Seven quantum particles joined as a network of 13 bonds: bounds from springs

Seven distinguishable particles of mass 1 move in the two-dimensional continuum at zero total momentum. They are bonded along 15, 17, 24, 26, 34, 35, 36, 37, 46, 47, 56, 57, 67, and H = Σpᵢ²/2mᵢ + Σ_bonds v(r), with ħ = 1. Bound the ground-state energy E for v = −1/r and v = r.

Bounds are rounded outwards (lower ones down, upper ones up), and the constants in their formulas in the safe direction. Percentages come from the printed numbers.

If the kinetic energy is at least Σap², with each p conjugate to its bond, then E is at least the sum of the lowest levels e(a) of ap² + v. The naive split divides each particle's 1/2m equally among its bonds. Any springs kr²/2 on the bonds give a split that wastes nothing: if their ground state has ⟨r²⟩ = D on a bond, then a = kD²/2 and p = Σₗ⟨rₗ·r⟩pₗ/⟨r²⟩ (optimized Hall–Post). In the tables D, a and e are rounded down in turn, and sums count each bond of a row. For k = 1 the normal modes' z = ω² solve (z − 6)(z² − 8z + 14)(z³ − 12z² + 42z − 38) = 0, and are 1.40, 2.59, 4.34, 5.41, 6, 6.26, so Σω = ΣD ≈ 12.15.
bonds | naive a | D | a
15, 24 | 1/4 + 1/8 = 3/8 | 1.06309 | 0.56508
17, 26 | 1/4 + 1/10 = 7/20 | 1.04497 | 0.54598
34, 35 | 1/8 + 1/8 = 1/4 | 0.91957 | 0.42280
36, 37 | 1/8 + 1/10 = 9/40 | 0.86753 | 0.37630
46, 57 | 1/8 + 1/10 = 9/40 | 0.86348 | 0.37279
47, 56 | 1/8 + 1/10 = 9/40 | 0.89740 | 0.40266
67 | 1/10 + 1/10 = 1/5 | 0.84032 | 0.35306

For v = −1/r, scaling gives e(a) = −1/a. The best springs obey k ∝ 1/D^(3/2), solved by iteration (0.06 s) and rounded.
bond | naive e | e at k = 1 | tuned k | D | a | e
15 (×2) | −2.667 | −1.770 | 0.49 | 1.4309 | 0.5016 | −1.994
17 (×2) | −2.858 | −1.832 | 0.51 | 1.3934 | 0.4950 | −2.021
34 (×2) | −4.000 | −2.366 | 0.84 | 0.9989 | 0.4190 | −2.387
36 (×2) | −4.445 | −2.658 | 0.95 | 0.9158 | 0.3983 | −2.511
46 (×2) | −4.445 | −2.683 | 0.9 | 0.9519 | 0.4077 | −2.453
47 (×2) | −4.445 | −2.484 | 0.87 | 0.9746 | 0.4131 | −2.421
67 | −5.000 | −2.833 | 1 | 0.8870 | 0.3933 | −2.543
Summing over bonds gives E ≥ −50.720 (naive), −30.419 (k = 1) and −30.117 (tuned k). Parabolas α + 2.04 kr²/2 that touch v lie above it, so envelope theory gives Σα + Σω ≤ −22.577 + 10.539 × √2.04, and E ≤ −7.524. A Gaussian with variances sD has ⟨H⟩ ≤ 2.6346/s − 15.785/√s, so E ≤ −23.643 at s = 0.111. Write it as exp(−ρ²/4s). Any function of this hyperradius ρ sees at most −0.87820∇² − 51.178/ρ in 12 dimensions, the operator that reproduces those terms, so E ≤ −24.648.
Thus −30.117 ≤ E ≤ −24.648. Relative to the best upper bound, the three splits fall short by 106%, 23% and 22%, and the envelope misses by 69%. Tuning the springs closes 5% of the gap left at k = 1.

For v = r, scaling gives e(a) ≥ 1.73721 a^(1/3). The best springs obey k ∝ 1/√D, solved by iteration (0.06 s) and rounded.
bond | naive e | e at k = 1 | tuned k | D | a | e
15 (×2) | 1.252 | 1.43622 | 0.87 | 1.12683 | 0.55233 | 1.42534
17 (×2) | 1.224 | 1.41985 | 0.88 | 1.10430 | 0.53657 | 1.41165
34 (×2) | 1.094 | 1.30385 | 0.95 | 0.94078 | 0.42040 | 1.30138
36 (×2) | 1.056 | 1.25419 | 0.98 | 0.88153 | 0.38077 | 1.25913
46 (×2) | 1.056 | 1.25027 | 0.98 | 0.88371 | 0.38266 | 1.26121
47 (×2) | 1.056 | 1.28281 | 0.96 | 0.91670 | 0.40336 | 1.28356
67 | 1.015 | 1.22782 | 1 | 0.85198 | 0.36293 | 1.23915
Summing over bonds gives E ≥ 14.491 (naive), 17.12220 (k = 1) and 17.12369 (tuned k). Parabolas α + 1.11 kr²/2 that touch v lie above it, so envelope theory gives Σα + Σω ≤ 6.236 + 11.764 × √1.11, and E ≤ 18.631. A Gaussian with variances sD has ⟨H⟩ ≤ 2.9410/s + 15.993 √s, so E ≤ 17.188 at s = 0.513. Functions of its hyperradius see at most −0.98034∇² + 4.7139 ρ in 12 dimensions, so E ≤ 17.173.
Thus 17.12369 ≤ E ≤ 17.173. Relative to the best upper bound, the three splits fall short by 16%, 0.30% and 0.29%, and the envelope misses by 8.5%. Tuning the springs closes 3% of the gap left at k = 1.